Counting the levels of FeH²⁶⁺ under −28.125 at R = 0.8

An electron in ℝ³ has H = −½Δ − 26/r_A − 1/r_B in atomic units, with A and B fixed 0.8 apart. How many states, not counting spin, lie below E = −28.125?

Intervals for energies are rounded outwards (lower ends down, upper ends up). The percentage comes from the printed numbers.

The united atom, of charge 27, has n < 18/5 there, or 1 + 4 + 9 = 14 states. The classical phase space holds 14.9. None of this is a proof.

With ξ = (r_A+r_B)/0.8, η = (r_B−r_A)/0.8 and axial angular momentum ±m, 2r_Ar_B(H + 28.125) splits into
X = −∂(ξ²−1)∂ + m²/(ξ²−1) + 9(ξ²−1) − 21.6ξ and Y = −∂(1−η²)∂ + m²/(1−η²) + 9(1−η²) − 20η.
Its positive prefactor keeps the number of negative directions, so each pair of eigenvalues with αᵢ + βⱼ < 0 is one level under −28.125, whose united-atom name has l = j+m and n = i+l+1. On Laguerre and Legendre series X and Y are diagonal plus squares. Dropping all squares gives αᵢ ≥ 6(2i+m+1) − m²/4 − 30.96 and βⱼ ≥ l(l+1) − 20. Keeping the squares among the first N and L coefficients raises these floors, and setting the other coefficients to zero gives ceilings. That brackets the number of levels at each m:
N | L | m=0 | m=1 | m=2 | m≥3 | states | time
0 | 0 | 0–21 | 0–13 | 0–8 | 0–4 | 0–71 | 1 ms
2 | 3 | 3–15 | 3–7 | 1–4 | 0–1 | 11–39 | 4 ms
3 | 5 | 6–8 | 3 | 1 | 0 | 14–16 | 4 ms
4 | 7 | 6 | 3 | 1 | 0 | 14 | 5 ms

Here are the eigenvalues, each certified to a unit in its last place, and the last β with which each α has a negative sum. All of them grow with m, so the first empty m ends the list.
m = 0: α = −18.9, −9.4, 4.0, 20.3, …; β = −12.0, 2.7, 14.1, 20.8, …. −18.9 pairs up to 14.1 (1sσ to 3dσ); −9.4 pairs up to 2.7 (2sσ, 3pσ); 4.0 pairs up to −12.0 (3sσ).
m = 1: α = −15.5, −3.7, 11.3, …; β = −3.8, 9.5, 19.3, …. −15.5 pairs up to 9.5 (2pπ, 3dπ); −3.7 pairs up to −3.8 (3pπ).
m = 2: α = −11.8, 2.1, …; β = 4.8, 16.9, …. −11.8 pairs up to 4.8 (3dδ).
m = 3: α = −7.7, …; β = 14.0, …. No sum is negative.
That makes exactly 6 + 2×(3 + 1) = 14 states.

The last level in is 3sσ, in [−38.5, −38.4], and the first out is 4fσ, in [−23.9, −23.8]. Phase space was 6.4% too high.

At R = 0.4, X's last terms become 2.25(ξ²−1) − 10.8ξ, and Y's 2.25(1−η²) − 10η.
m = 0: α = −12.2, −7.2, 0.3, 10.1, …; β = −5.3, 3.3, 9.2, 14.2, …. −12.2 pairs up to 9.2 (1sσ to 3dσ); −7.2 pairs up to 3.3 (2sσ, 3pσ); 0.3 pairs up to −5.3 (3sσ).
m = 1: α = −11.4, −4.4, 4.5, …; β = −0.2, 7.5, 14.0, …. −11.4 pairs up to 7.5 (2pπ, 3dπ); −4.4 pairs up to −0.2 (3pπ).
m = 2: α = −10.2, −1.7, …; β = 5.6, 13.4, …. −10.2 pairs up to 5.6 (3dδ).
m = 3: α = −8.8, …; β = 12.6, …. No sum is negative.
That makes exactly 6 + 2×(3 + 1) = 14 states.

At R = 1.6, X's last terms become 36(ξ²−1) − 43.2ξ, and Y's 36(1−η²) − 40η.
m = 0: α = −34.1, −13.1, 12.1, 40.6, …; β = −25.9, 0.9, 23.9, 41.8, …. −34.1 pairs up to 23.9 (1sσ to 3dσ); −13.1 pairs up to 0.9 (2sσ, 3pσ); 12.1 pairs up to −25.9 (3sσ).
m = 1: α = −24.8, −1.5, 25.5, …; β = −11.6, 13.5, 34.3, …. −24.8 pairs up to 13.5 (2pπ, 3dπ); −1.5 pairs up to −11.6 (3pπ).
m = 2: α = −15.2, 10.2, …; β = 2.9, 26.2, …. −15.2 pairs up to 2.9 (3dδ).
m = 3: α = −5.4, …; β = 17.6, …. No sum is negative.
That makes exactly 6 + 2×(3 + 1) = 14 states.